A sum of squares for the transverse-field Ising model on an infinite chain with bonds up to third neighbours

Each site has a spin ½ with Pauli matrices X, Y, Z, and a string is a product of these. H is the sum of h over all shifts of the site numbers. Enclose the ground-state energy per site, e₀, for
  (a) h = 2Z₁Z₂ + 2Z₁Z₃ + Z₁Z₄ − 4X₁
  (b) h = 3Z₁Z₂ + 2Z₁Z₃ + Z₁Z₄ − 4X₁

Bounds are rounded outwards (lower ones down, upper ones up). Unless stated otherwise, percentages come from the rounded numbers as printed.

(a) Giving each term its own lowest eigenvalue, e₀ ≥ −9. The aim is to write the energy as a constant plus squares A†A, whose means cannot be negative. H is unchanged by shifts. Average the ground state over them, and write ≃ between operators that then have equal means. In A†A, two strings with real coefficients leave a cross term only if they commute, and a relative factor i reverses that. Take
  A₁ = 5Z₁Z₃ − 3Z₁Z₄ + X₁ − 6iZ₁Y₃ + 4iZ₁Y₄ + Z₁Z₅
    A₁†A₁ = 88 − 30Z₃Z₄ − 60X₃ + 10Z₃Z₅ − 24X₄ − 6Z₄Z₅ − 12Y₁Y₃ + 8Y₁Y₄ − 48Y₃Y₄ ≃ 88 − 36Z₁Z₂ − 84X₁ + 10Z₁Z₃ − 12Y₁Y₃ + 8Y₁Y₄ − 48Y₁Y₂
  A₂ = 9Z₂ + 5Z₃ + 5Z₄ + 4Z₅ + 2iY₁ − 8iY₂ − 4iY₃ − 2iY₄
    A₂†A₂ = 235 + 90Z₂Z₃ + 90Z₂Z₄ + 72Z₂Z₅ − 144X₂ + 50Z₃Z₄ + 40Z₃Z₅ − 40X₃ + 40Z₄Z₅ − 20X₄ − 32Y₁Y₂ − 16Y₁Y₃ − 8Y₁Y₄ + 64Y₂Y₃ + 32Y₂Y₄ + 16Y₃Y₄ ≃ 235 + 180Z₁Z₂ + 130Z₁Z₃ + 72Z₁Z₄ − 204X₁ + 48Y₁Y₂ + 16Y₁Y₃ − 8Y₁Y₄
Let W = A₁†A₁ + A₂†A₂, and compare it with the energy term by term:
operator | coefficient in W | in 72h
Z₁Z₂ | −36 + 180 = 144 | 144
Z₁Z₃ | 10 + 130 = 140 | 144
Z₁Z₄ | 72 | 72
X₁ | −84 − 204 = −288 | −288
Y₁Y₃ | −12 + 16 = 4 | 0
Y₁Y₄ | 8 − 8 = 0 | 0
Y₁Y₂ | −48 + 48 = 0 | 0
1 | 88 + 235 = 323 | 0
So 72h ≃ W − 323 + 4Z₁Z₃ − 4Y₁Y₃. As ⟨W⟩ ≥ 0 and no string's mean exceeds 1 in size, e₀ ≥ (−323 − 4 − 4)/72 = −331/72 ≥ −4.5973.

For an upper bound, start from the state with X₁ = X₂ = 1, repeated every two sites. With c = cos θ and s = sin θ, U = exp(iθG/2) has U†PU = cP + i·sPG if P anticommutes with G. Apply U, with all its repeats, in turn for
  G = Z₂Y₃, c₁ = 24/25, s₁ = −7/25
  G = Y₁Z₂, c₂ = 40/41, s₂ = −9/41
Only products of the fixed strings have nonzero means in the starting state, so ⟨Z₁Z₂⟩ = c₁s₂ = −216/1025, ⟨Z₁Z₃⟩ = c₁s₁c₂s₂ = 12096/210125, ⟨Z₁Z₄⟩ = ⟨Z₂Z₄⟩ = ⟨Z₂Z₅⟩ = 0, ⟨X₁⟩ = ⟨X₂⟩ = c₁c₂ = 192/205, ⟨Z₂Z₃⟩ = s₁c₂ = −56/205. The terms of h and of its shift by 1 give e₀ ≤ [2·(−216/1025) + 2·(12096/210125) − 4·(192/205) + 2·(−56/205) − 4·(192/205)]/2 ≤ −4.1726.

Hence −4.5973 ≤ e₀ ≤ −4.1726, a gap of 10% of the trial energy's depth below the spectrum's mean (at 0). A ring of 12 sites gives −4.362 (uncertified). Of the unrounded lower bound's slack in that ring, in shares rounded to add up, the squares in turn hold 9%, 53%, and the leftover terms 38%.

(b) Term by term, e₀ ≥ −10. Average as before. Take
  A₁ = 2 + Z₁Z₂ + 2Z₁Z₄ − X₁ − 3iZ₁Y₄
    A₁†A₁ = 19 + 4Z₁Z₂ + 8Z₁Z₄ − 4X₁ + 4Z₂Z₄ − 12X₄ + 6Y₁Y₄ ≃ 19 + 4Z₁Z₂ + 8Z₁Z₄ − 16X₁ + 4Z₁Z₃ + 6Y₁Y₄
  A₂ = 3Z₁ + 5Z₂ + 6Z₃ + 12Z₄ − iY₂ − 3iY₃ − 10iY₄ + 3iY₅
    A₂†A₂ = 333 + 30Z₁Z₂ + 36Z₁Z₃ + 72Z₁Z₄ + 60Z₂Z₃ + 120Z₂Z₄ − 10X₂ + 144Z₃Z₄ − 36X₃ − 240X₄ + 6Y₂Y₃ + 20Y₂Y₄ − 6Y₂Y₅ + 60Y₃Y₄ − 18Y₃Y₅ − 60Y₄Y₅ ≃ 333 + 234Z₁Z₂ + 156Z₁Z₃ + 72Z₁Z₄ − 286X₁ + 6Y₁Y₂ + 2Y₁Y₃ − 6Y₁Y₄
Let W = A₁†A₁ + A₂†A₂:
operator | in W | in 80h
Z₁Z₂ | 4 + 234 = 238 | 240
Z₁Z₃ | 4 + 156 = 160 | 160
Z₁Z₄ | 8 + 72 = 80 | 80
X₁ | −16 − 286 = −302 | −320
Y₁Y₄ | 6 − 6 = 0 | 0
Y₁Y₂ | 6 | 0
Y₁Y₃ | 2 | 0
1 | 19 + 333 = 352 | 0
So 80h ≃ W − 352 + 2Z₁Z₂ − 18X₁ − 6Y₁Y₂ − 2Y₁Y₃. Thus e₀ ≥ (−352 − 2 − 18 − 6 − 2)/80 = −19/4 = −4.75.

For an upper bound, start from the state with X₁ = X₂ = 1, repeated every two sites. Apply U, with all its repeats, in turn for
  G = Z₂Y₃, c₁ = 12/13, s₁ = −5/13
  G = Z₁Y₂, c₂ = 24/25, s₂ = −7/25
Then ⟨Z₁Z₂⟩ = c₁s₂ = −84/325, ⟨Z₁Z₃⟩ = ⟨Z₁Z₄⟩ = ⟨Z₂Z₅⟩ = 0, ⟨X₁⟩ = ⟨X₂⟩ = c₁c₂ = 288/325, ⟨Z₂Z₃⟩ = s₁c₂ = −24/65, ⟨Z₂Z₄⟩ = c₁s₁c₂s₂ = 2016/21125. The terms of h and of its shift by 1 give e₀ ≤ [3·(−84/325) − 4·(288/325) + 3·(−24/65) + 2·(2016/21125) − 4·(288/325)]/2 ≤ −4.3907.

Hence −4.75 ≤ e₀ ≤ −4.3907, a gap of 8.2% of the trial energy's depth below the spectrum's mean (at 0). A ring of 12 sites gives −4.507. The squares hold 17%, 36%, and the leftover terms 47%.